A strict-correlation bound on the ground state of three electrons hopping on 7 sites in a row

A finite lattice model has three spin-polarized electrons, at most one per site. The sites are at A 0, B 1, C 2, D 3, E 4, F 5, G 6. The softened Coulomb pair energy 300/√(r² + 9) is rounded to w = 95, 83, 71, 60, 51, 45 at distances r = 1, 2, 3, 4, 5, 6. A trap 10r² around D gives the rounded site energies v = A 90, B 40, C 10, D 0, E 10, F 40, G 90. With n_i counting the particles on site i, the Hamiltonian is Ĥ = T + Σ v_i n_i + W, where W is the total repulsion and T hops with amplitude −t = −5 along the bonds AB, BC, CD, DE, EF, FG. E₀ is its lowest eigenvalue.

Bounds are rounded outwards (lower ones down, upper ones up). Gaps come from the printed numbers.

The pair energies are
   B  C  D  E  F  G
A 95 83 71 60 51 45
B    95 83 71 60 51
C       95 83 71 60
D          95 83 71
E             95 83
F                95

Upper bounds. Without hopping, the best configuration (list of occupied sites) is CDE, with repulsion 95 + 83 + 95 = 273 and site energy 20, so E₀ ≤ 293. A trial vector from diagonalizing 35 states gives E₀ ≤ 286.2974, with ⟨n⟩ = A 0.01, B 0.31, C 0.70, D 0.96, E 0.70, F 0.31, G 0.01. Gaps are relative to the 6.7026 that hopping gains.

Lower bounds. For any potential u, Ĥ = (T + Σ (v_i + u_i) n_i) + (W − Σ u_i n_i). The first part describes free fermions, and is at least the sum of its lowest filled levels, which are rounded down here. The second is classical, and is at least its minimum over the 35 configurations.
1. Take u = 0. The filled levels sum to −3.7849 + 9.1805 + 12.9316 = 18.3272. The classical minimum is 187, at ADG. So E₀ ≥ 205.3272 (gap 1208%).
2. Take u = −v, which leaves bare hopping. The filled levels sum to −9.2388 − 7.0711 − 3.8269 = −20.1368. The classical minimum is 273 + 20 = 293, at CDE. So E₀ ≥ 272.8632 (gap 200%).
3. Take the mean field of the trial occupations, Σ_{j≠i} w_ij ⟨n_j⟩, rounded and shifted: u = (28, 30, 16, 0, 16, 30, 28). The filled levels sum to −1.8202 + 25.4355 + 27.2465 = 50.8618. The classical minimum is 191 − 86 = 105, at ABG (tied with AFG). So E₀ ≥ 155.8618 (gap 1946%).
4. Maximize over u, which is Kohn–Sham theory with the strictly correlated functional, and round: u = (0, 23, 47, 47, 47, 23, 0). The filled levels sum to 43.0510 + 53.9926 + 57.0946 = 154.1382. The classical minimum is 226 − 94 = 132, at ACE (tied with ADE, BCE, BDE, CDE, CDF, CDG, CEF and CEG). So E₀ ≥ 286.1382 (gap 2.4%).

Before u is rounded, mixtures of the free ground states and of the classical minima share one density, A 0.01, B 0.33, C 0.69, D 0.95, E 0.69, F 0.33, G 0.01 (uncertified; rounding makes them total 3.01). The determinant of the filled levels is itself a trial state, with energy at most 286.5. The gap of 0.1592 has two sources: the trial vector lies 0.0414 above step 4's sum of levels and 0.1178 above its classical minimum. Eight of the vector's likeliest configurations are
configuration | repulsion W | Σu | W − Σu above its minimum | probability
CDE | 95 + 83 + 95 = 273 | 141 | 0 | 0.455
BDE | 83 + 71 + 95 = 249 | 117 | 0 | 0.204
CDF | 95 + 71 + 83 = 249 | 117 | 0 | 0.204
BDF | 83 + 60 + 83 = 226 | 93 | 1 | 0.082
BCE | 95 + 71 + 83 = 249 | 117 | 0 | 0.015
CEF | 83 + 71 + 95 = 249 | 117 | 0 | 0.015
BCF | 95 + 60 + 71 = 226 | 93 | 1 | 0.0053
BEF | 71 + 60 + 95 = 226 | 93 | 1 | 0.0053

Changing the hopping, with u optimized anew and each gap relative to that hopping's gain:
t | E₀ ≥, with u = 0 | E₀ ≥, best u | E₀ ≤ | gap
2 | 206.7 | 291.7237 | 291.7331 | 0.74%
5 | 205.3 | 286.1382 | 286.2974 | 2.4%
20 | 179.9 | 238.10 | 238.93 | 1.5%
50 | 80.2 | 123.21 | 124.82 | 0.96%
200 | −509.1 | −476.54 | −474.58 | 0.26%